The saturation field of the Hubbard model on the diamond lattice

Spin-½ electrons move on an infinite three-dimensional lattice with sites A and B in each cell. Each cell's bonds, with the far end's cell offset in brackets, are A–B, B–A(1,0,0), B–A(0,1,0), B–A(0,0,1). Each site has four bonds.

  H = −Σ_bonds t T_ij + Σ_sites U d_i,

with T_ij = Σ_σ (c†_iσ c_jσ + h.c.), n_i = n_i↑ + n_i↓ and d_i = n_i↑ n_i↓. Here t = 1 and U = 4. There is n = 1 electron per site. A field adds −ω times the total Sᶻ. What is the least ω = ω_c at which the state with all spins up is a ground state?

Bounds are rounded outwards (lower ones down, upper ones up), and Lanczos's values of Δ up. Percentages come from the printed bounds.

A lower bound on ω_c. The polarized state cannot hop, and is an eigenstate of H with energy 0 per site. If one flipped spin changes H by Δ, a dilute gas of them wins for ω < −Δ. Apply S⁻_A − S⁻_B, summed over the cells R with phase exp(ik·R) at k = (0, 0, 0). Lanczos's recursion from this state has the diagonal elements 0, 4, 4, 4, 4 and squared couplings 16, 12, 20, 13.6. Two vectors give Δ = 2 − √(4 + 16) ≤ −2.4721, and further ones −3.0158, −3.3558 and −3.5232.
A larger basis has every configuration, up to translation, that H reaches in a few steps from a flip within one site. With 82 of them, the lowest Δ is about −3.356 at k = (0, 0, 0), −3.062 at (0, 0, π/2), −2.602 at (0, 0, π), −2.950 at (0, π/2, π/2), −1.894 at (0, π, π), −2.869 at (2π/3, 2π/3, 2π/3) and −1.888 at (π, π/2, −π/2). At k = (0, 0, 0) the proved bounds are:
steps | configurations | ω_c is at least
1 | 10 | 2.4721
2 | 34 | 3.0158
3 | 82 | 3.3558
4 | 166 | 3.5268
6 | 478 | 3.7207
7 | 726 | 3.7769
The flip can also fall apart. A hole at k = (0, 0, 0) changes H by at most −4.0000, and a distant down electron at k = (0, 0, 0) by at most 0.0000, so ω_c ≥ 4, which is better.

An upper bound. Spread the terms of one cell of H − ωSᶻ − μ Σ n_i over equivalent places in a cluster operator h. The whole is then a positive sum of symmetric copies of h, so if all spins up is lowest in each, it is an exact ground state. The table has the least ω for which this was proved, with each type of term's total shared equally and with the shares optimized. All sites are equivalent. Sites are named by position, so B100 is site B of cell (1,0,0).
row | sites | bonds | equal weights | optimized | excess over 4 | seconds
(a) | A000 B000 | 1 | 6.247 | 6.247 | 56% | <0.1
(b) | A000 B000 A001 | 2 | 6.308 | 5.657 | 41% | 0.1
(c) | A000 B000 A001 A010 | 3 | 6.882 | 5.334 | 33% | 0.1
(d) | A000 B000 A001 A010 A100 | 4 | 7.540 | 5.124 | 28% | 0.2
(e) | B000 A001 B001 A010 B010 A011 | 6 | 5.114 | 5.114 | 28% | 0.6
(f) | A000 B000 A001 B001 A010 A100 | 5 | 7.384 | 4.997 | 25% | 1
(g) | A001 B001 B010 A011 B100 A101 A110 | 7 | 5.496 | 4.971 | 24% | 4
(h) | A001 B001 A002 B010 A011 B011 A101 | 6 | 7.451 | 4.906 | 23% | 4

Row (a), with sites numbered from 1 as listed, has bonds 12. At ω = 6.25 and μ = 0.885, take
  h = −4 T_12 + 8(d_1 + d_2)/2 − 1.77(n_1 + n_2)/2 − 12.5(Sᶻ_1 + Sᶻ_2)/2.
All spins up has −8.02. With Sᶻ lower by ½, 1, 3/2, … the lowest levels exceed that by about 0.01, 0.004, 6.26, 12.50. So ω_c ≤ 6.25. The table's 6.247 has a separate certificate, not shown, with less rounded coefficients.

Row (b) has bonds 12 23. At ω = 5.66 and μ = 2.611, take
  h = −4(T_12 + T_23)/2 + 2.344(d_1 + d_3)/2 + 5.656 d_2 − 1.987(n_1 + n_3)/2 − 3.235 n_2 − 5.661(Sᶻ_1 + Sᶻ_3)/2 − 5.659 Sᶻ_2.
All spins up has −10.882. The levels exceed that by about 0.05, 0.002, 1.24, 2.65, 7.64, 11.32. So ω_c ≤ 5.66. The table's 5.657 has a separate certificate.

Row (d) has bonds 12 23 24 25. At ω = 5.13 and μ = 2, take
  h = −4(T_12 + T_23 + T_24 + T_25)/4 + 2.877(d_1 + d_3 + d_4 + d_5)/4 + 5.123 d_2 − 1.438(n_1 + n_3 + n_4 + n_5)/4 − 2.562 n_2 − 5.134(Sᶻ_1 + Sᶻ_3 + Sᶻ_4 + Sᶻ_5)/4 − 5.126 Sᶻ_2.
All spins up has −9.13. The levels exceed that by about 0.19, 0.003, 0.83, 1.17, 2.01, 2.36, 3.24, 3.56, 8.11, 10.26. So ω_c ≤ 5.13. The table's 5.124 has a separate certificate.

Row (f) has bonds 12 23 25 26 34. At ω = 5 and μ = 2, take
  h = −2.656(T_12 + T_25 + T_26)/3 − 1.14 T_23 − 0.204 T_34 + 2.139(d_1 + d_5 + d_6)/3 + 4.741 d_2 + 1.289 d_3 − 0.169 d_4 − 1.07(n_1 + n_5 + n_6)/3 − 2.37 n_2 − 0.644 n_3 + 0.084 n_4 − 3.302(Sᶻ_1 + Sᶻ_5 + Sᶻ_6)/3 − 4.735 Sᶻ_2 − 1.699 Sᶻ_3 − 0.264 Sᶻ_4.
All spins up has −9. The levels exceed that by about 0.0002, 0.001, 0.06, 0.25, 0.97, 1.26, 2.01, 2.28, 3.31, 3.73, 7.98, 10.00. So ω_c ≤ 5. The table's 4.997 has a separate certificate.

Row (h) is best, and equal weights reach only 5.114. Result: 4 ≤ ω_c ≤ 4.906. So no larger complex can lie more than 0.906 per flip below the best of the trial states. The upper bound comes from row (h), by a separate certificate that is not shown.